Frustrating spins 1 on an 8-site fragment of the face-centred cubic lattice

All 8 sites have spin s = 1. H = Σ J Sᵢ·Sⱼ over 12 bonds:
J = 1 on 1–2, 2–4, 3–6, 4–5, 4–6, 4–7, 4–8
J = x on 2–5, 5–7, 5–8, 6–7, 7–8
As x rises from 0, bound the first point x* at which the ground state's total spin changes.

Bounds are rounded outwards (lower ones down, upper ones up), and the intercepts and slopes of the states' lines are rounded up. Percentages come from the printed bounds.

Write H = A + xB. For x ≤ 0, Lieb–Mattis applies to the sublattices {1,3,4} and {2,5,6,7,8}, of spins 3×1 = 3 and 5×1 = 5, so S = 2. Let E be the lowest energy with S = 2, and F that of the other 8 sectors. Certified diagonalization (<0.1 s) gives, at x = 0:
S | multiplets | energy ≥ | slope ⟨B⟩ ≤
0 | 91 | −7.248 | −2.000
1 | 232 | −8.177 | 0.795
2 | 280 | −9.135 | 4.556
3 | 238 | −8.461 | 4.508
4 | 154 | −7.551 | 4.489
5 | 76 | −5.970 | 4.734
The 3 sectors left out have energy ≥ −4.131.

Split B into solvable pieces, with S(…) summing spins:
  0.5 S₅·S(2,7,8) ≥ −0.5×1×(3 + 1) = −2; likewise S₇·S(5,6,8)
  0.5 S₅·S(2,8) ≥ −0.5×1×(2 + 1) = −1.5; likewise S₇·S(6,8)
Pairs in several pieces get their full J: 2×0.5 = 1 on 2–5, 5–7, 5–8 (and pairs equivalent by symmetry). So B ≥ −2×2 − 2×1.5 = −7. By Weyl, F ≥ −8.461 − 7x while E's state at x = 0 gives E ≤ −9.134 + 4.556x, so x* ≥ 0.673/11.556 ≥ 0.0582.

E and F are concave, so they lie above their chords and below their states' lines ⟨A⟩ + x⟨B⟩. The spin holds while one of E's lines is under F's chords, and has changed once one of F's lines is under E's chords. A coarse scan first finds the spin changed at x = 0.5, so start there.
x = 0.5: E ≥ −7.495 with line −7.123 − 0.742x, and F ≥ −8.488 (S = 0) with line −7.058 − 2.857x.
  −9.134 + 4.556x minus F's chord is −0.673 at 0 and 1.632 at 0.5, so x* ≥ 0.5×0.673/2.305 ≥ 0.14.
  −7.058 − 2.857x minus E's chord is 2.077 at 0 and −0.9915 at 0.5, so x* ≤ 0.5×2.077/3.0685 ≤ 0.34.
x = 0.2: E ≥ −8.251 with line −9.094 + 4.221x, and F ≥ −8.061 (S = 1) with line −8.138 + 0.391x.
  [0, 0.2] is safe: at worst, at 0.2, −8.249 < −8.061.
  −9.094 + 4.221x minus F's chord is −0.1888 at 0.2 and 1.5045 at 0.5, so x* ≥ 0.2 + 0.3×0.1888/1.6933 ≥ 0.233.
  −8.138 + 0.391x minus E's chord is 0.1912 at 0.2 and −0.4475 at 0.5, so x* ≤ 0.2 + 0.3×0.1912/0.6387 ≤ 0.290.
x = 0.32: E ≥ −7.779 with line −8.892 + 3.482x, and F ≥ −8.031 (S = 1) with line −8.054 + 0.075x.
  −9.094 + 4.221x minus F's chord is −0.1888 at 0.2 and 0.28772 at 0.32, so x* ≥ 0.2 + 0.12×0.1888/0.47652 ≥ 0.2475.
  −8.138 + 0.391x minus E's chord is 0.1912 at 0.2 and −0.23388 at 0.32, so x* ≤ 0.2 + 0.12×0.1912/0.42508 ≤ 0.2540.
x = 0.25: E ≥ −8.0439 with line −9.0491 + 4.0211x, and F ≥ −8.0436 (S = 1) with line −8.1138 + 0.2813x.
  [0.2, 0.25] is safe: at worst, at 0.25, −8.0438 < −8.0436.
  −9.0491 + 4.0211x minus F's chord is −0.000225 at 0.25 and 0.268652 at 0.32, so x* ≥ 0.25 + 0.07×0.000225/0.268877 ≥ 0.2500.
  −8.1138 + 0.2813x minus E's chord is 0.000425 at 0.25 and −0.244784 at 0.32, so x* ≤ 0.25 + 0.07×0.000425/0.245209 ≤ 0.2502.

So 0.2500 ≤ x* ≤ 0.2502. The width is 0.080% of the lower end, and Weyl's bound reached 23% of that end. To first order in x, S = 1 would cross at (−8.177 + 9.135)/(4.556 − 0.795) ≈ 0.255. Classical spins start to cant near 0.232. Further diagonalization finds a ground state with S = 1 at x = 0.251; S = 0 at x = 0.5 and 1; S = 1 at x = 1.5, 2 and 3; S = 2 at x = 5 and 10.